Making a bootstrap see the offset charge of a loop of three Josephson junctions

Superconducting islands 1 and 2 and the ground, 0, are joined by the junctions 1–0 (area 2), 1–2 and 2–0. A junction of the default area, 1, has capacitance C and Josephson energy 0.25, in units of e²/2C. A further capacitance 0.5C joins each of 1–0 and 2–0. H = 4(n − g)ᵀc⁻¹(n − g) + V, where c is the capacitance matrix in units of C, nⱼ = −i ∂/∂φⱼ counts Cooper pairs, with no cut-off, the offset charges are g = (0.5, 0.5), and
  V = −0.5 cos φ₁ − 0.25 cos φ₂ − 0.25 cos(φ₁ − φ₂).
Bound the ground energy E₀.

Bounds, including those on the charging energy, ε and the shift, are rounded outwards (lower ones down, upper ones up). Gaps and percentages come from the printed numbers.

Here c = [3.5, −1; −1, 2.5], so the charging energy at g = 0 is (40n₁² + 32n₁n₂ + 56n₂²)/31. With the offsets it is (40n₁² + 32n₁n₂ + 56n₂² − 56n₁ − 72n₂ + 32)/31. With uⱼ = exp(iφⱼ), n − g has the same commutators as n, so squares alone can't prove more than the ground energy at g = 0. But charges are integers, which makes each of these products P nonnegative:
  n₁(n₁ − 1), n₂(n₂ − 1), (n₁ + n₂ − 1)(n₁ + n₂ − 2), (n₁ − n₂)(n₁ − n₂ − 1)

Subtracting
  0.4n₁(n₁ − 1) + 1.2n₂(n₂ − 1)
leaves the charging energy (138n₁² + 160n₁n₂ + 94n₂² − 218n₁ − 174n₂ + 160)/155, which is at least 0.4 for all real n. Its offset can only raise the energy, so E₀ ≥ 0.4 + min ε, where ε is the local energy of any exp F under (138n₁² + 160n₁n₂ + 94n₂²)/155 + V. Take
  F = 0.32 cos φ₁ + 0.33 cos φ₂ + 0.41 cos(φ₁ − φ₂)
  ∂₁F = −0.32 sin φ₁ − 0.41 sin(φ₁ − φ₂)
  ∂₂F = −0.33 sin φ₂ + 0.41 sin(φ₁ − φ₂)
  ε = (−182355 − 352342 cos φ₁ − 153396 cos φ₂ + 70656 cos 2φ₁ + 84480 cos(φ₁ + φ₂) − 176780 cos(φ₁ − φ₂) + 51183 cos 2φ₂ + 76096 cos(2φ₁ − φ₂) + 18942 cos(φ₁ − 2φ₂) + 60516 cos(2φ₁ − 2φ₂))/1550000
A sum of squares proves ε ≥ −0.41, so E₀ ≥ −0.01. On the charge states (−1, 1), (0, 0), (0, 1), (1, 0), (1, 1),
  H = [80/31, −0.125, −0.25, 0, 0; −0.125, 32/31, −0.125, −0.25, 0; −0.25, −0.125, 16/31, −0.125, −0.25; 0, −0.25, −0.125, 16/31, −0.125; 0, 0, −0.25, −0.125, 32/31],
and the vector (0.13, 0.45, 1, 0.93, 0.44) gives E₀ ≤ 0.202.

Level L imposes ⟨O†O⟩ ≥ 0 on products of up to L of V's exponentials, or up to L − 1 and one charge, and ⟨O†PO⟩ ≥ 0 on products of up to L − 1. The duals are checked exactly. The gap is the distance to the best upper bound, relative to the shift E₀(g) − E₀(0) ≈ 0.307.

L | free moments | lower bound without P | with P | gap | seconds
1 | 20 | −0.24 | 0.00008 | 0.55 | 0.04
2 | 98 | −0.1417 | 0.1603 | 0.027 | 0.5
3 | 248 | −0.13856 | 0.16783 | 0.0028 | 9

A trial state with all |nⱼ| ≤ 15 gives E₀ ≤ 0.16868. At g = 0, the last bound without P and a similar trial state put E₀(0) in [−0.13856, −0.13845], so the shift lies in [0.30628, 0.30724].

kept at level 2 (selected cases) | lower bound | part of the full gain
no P | −0.1417 | 0%
only ⟨P⟩ ≥ 0 | 0.0875 | 75.9%
only single islands' P | 0.1603 | 100%
only P = n₁(n₁ − 1) | −0.0221 | 39.6%
only P = n₂(n₂ − 1) | 0.1110 | 83.7%
only P = (n₁ + n₂ − 1)(n₁ + n₂ − 2) | −0.1417 | 0%
everything | 0.1603 | 100%

The last optimum without P has ⟨n⟩ = g, and its least ⟨P⟩ is ⟨n₂(n₂ − 1)⟩ = −0.22, which no integer charge allows.

As the first offset varies, with the products P shifted to follow it:

g₁ | E₀, from level 2 and a trial state
0 | [0.1313, 0.1387]
0.1 | [0.1306, 0.1402]
0.2 | [0.134, 0.146]
0.3 | [0.144, 0.155]
0.4 | [0.1542, 0.1643]